Making a bootstrap see the offset charge of a loop of three Josephson junctions

Superconducting islands 1 and 2 and the ground, 0, are joined by the junctions 1–0 (area 0.5), 1–2 (area 0.5) and 2–0. A junction of the default area, 1, has capacitance C and Josephson energy 0.5, in units of e²/2C. H = 4(n − g)ᵀc⁻¹(n − g) + V, where c is the capacitance matrix in units of C, nⱼ = −i ∂/∂φⱼ counts Cooper pairs, with no cut-off, the offset charges are g = (0.3, 0.5), and
  V = −0.25 cos φ₁ − 0.5 cos φ₂ − 0.25 cos(φ₁ − φ₂).
Bound the ground energy E₀.

Bounds, including those on the charging energy, ε and the shift, are rounded outwards (lower ones down, upper ones up). Gaps and percentages come from the printed numbers.

Here c = [1, −0.5; −0.5, 1.5], so the charging energy at g = 0 is 4.8n₁² + 3.2n₁n₂ + 3.2n₂². With the offsets it is 4.8n₁² + 3.2n₁n₂ + 3.2n₂² − 4.48n₁ − 4.16n₂ + 1.712. With uⱼ = exp(iφⱼ), n − g has the same commutators as n, so squares alone can't prove more than the ground energy at g = 0. But charges are integers, which makes each of these products P nonnegative:
  n₁(n₁ − 1), n₂(n₂ − 1), (n₁ + n₂)(n₁ + n₂ − 1), (n₁ − n₂)(n₁ − n₂ + 1)

Subtracting
  1.6n₁(n₁ − 1) + 1.7n₂(n₂ − 1) + 0.2(n₁ + n₂)(n₁ + n₂ − 1)
leaves the charging energy 3n₁² + 2.8n₁n₂ + 1.3n₂² − 2.68n₁ − 2.26n₂ + 1.712, which is at least 0.7196 for all real n. Its offset can only raise the energy, so E₀ ≥ 0.7196 + min ε, where ε is the local energy of any exp F under 3n₁² + 2.8n₁n₂ + 1.3n₂² + V. Take
  F = 0.06 cos φ₁ + 0.31 cos φ₂ + 0.18 cos(φ₁ − φ₂)
  ∂₁F = −0.06 sin φ₁ − 0.18 sin(φ₁ − φ₂)
  ∂₂F = −0.31 sin φ₂ + 0.18 sin(φ₁ − φ₂)
  ε = −0.092165 − 0.06442 cos φ₁ − 0.11428 cos φ₂ + 0.0054 cos 2φ₁ + 0.02604 cos(φ₁ + φ₂) − 0.00604 cos(φ₁ − φ₂) + 0.062465 cos 2φ₂ + 0.01728 cos(2φ₁ − φ₂) − 0.00558 cos(φ₁ − 2φ₂) + 0.0243 cos(2φ₁ − 2φ₂)
A sum of squares proves ε ≥ −0.25, so E₀ ≥ 0.4696. On the charge states (0, 0), (0, 1), (0, 2), (1, 0), (1, 1),
  H = [1.712, −0.25, 0, −0.125, 0; −0.25, 0.752, −0.25, −0.125, −0.125; 0, −0.25, 6.192, 0, −0.125; −0.125, −0.125, 0, 2.032, −0.25; 0, −0.125, −0.125, −0.25, 4.272],
and the vector (0.25, 1, 0.05, 0.12, 0.04) gives E₀ ≤ 0.6570.

Level L imposes ⟨O†O⟩ ≥ 0 on products of up to L of V's exponentials, or up to L − 1 and one charge, and ⟨O†PO⟩ ≥ 0 on products of up to L − 1. The duals are checked exactly. The gap is the distance to the best upper bound, relative to the shift E₀(g) − E₀(0) ≈ 0.704.

L | free moments | lower bound without P | with P | gap | seconds
1 | 20 | −0.11 | 0.49 | 0.23 | 0.03
2 | 98 | −0.0547 | 0.6483 | 0.0020 | 0.4
3 | 248 | −0.0543628 | 0.6497293 | 5.1×10⁻⁶ | 8

A trial state with all |nⱼ| ≤ 15 gives E₀ ≤ 0.6497329. At g = 0, the last bound without P and a similar trial state put E₀(0) in [−0.0543628, −0.0543616], so the shift lies in [0.7040909, 0.7040957]. At level 2 the heaviest term with P is about 1.8 O†PO, with P = n₁(n₁ − 1) and O ≈ 1 + 0.1u₂⁻¹, rounded to tenths and without any smaller terms.

kept at level 2 (selected cases) | lower bound | part of the full gain
no P | −0.0547 | 0%
only ⟨P⟩ ≥ 0 | 0.5880 | 91.4%
only single islands' P | 0.6479 | 99.94%
only P = n₁(n₁ − 1) | 0.2994 | 50.4%
only P = n₂(n₂ − 1) | 0.4625 | 73.6%
only P = (n₁ + n₂)(n₁ + n₂ − 1) | 0.0463 | 14.4%
everything | 0.6483 | 100%

The last optimum without P has ⟨n⟩ = g, and its least ⟨P⟩ is ⟨n₂(n₂ − 1)⟩ = −0.24, which no integer charge allows.

As the first offset varies:

g₁ | E₀, from level 2 and a trial state
0 | [0.51581, 0.51612]
0.1 | [0.51697, 0.51745]
0.2 | [0.54975, 0.55066]
0.4 | [0.8198, 0.8215]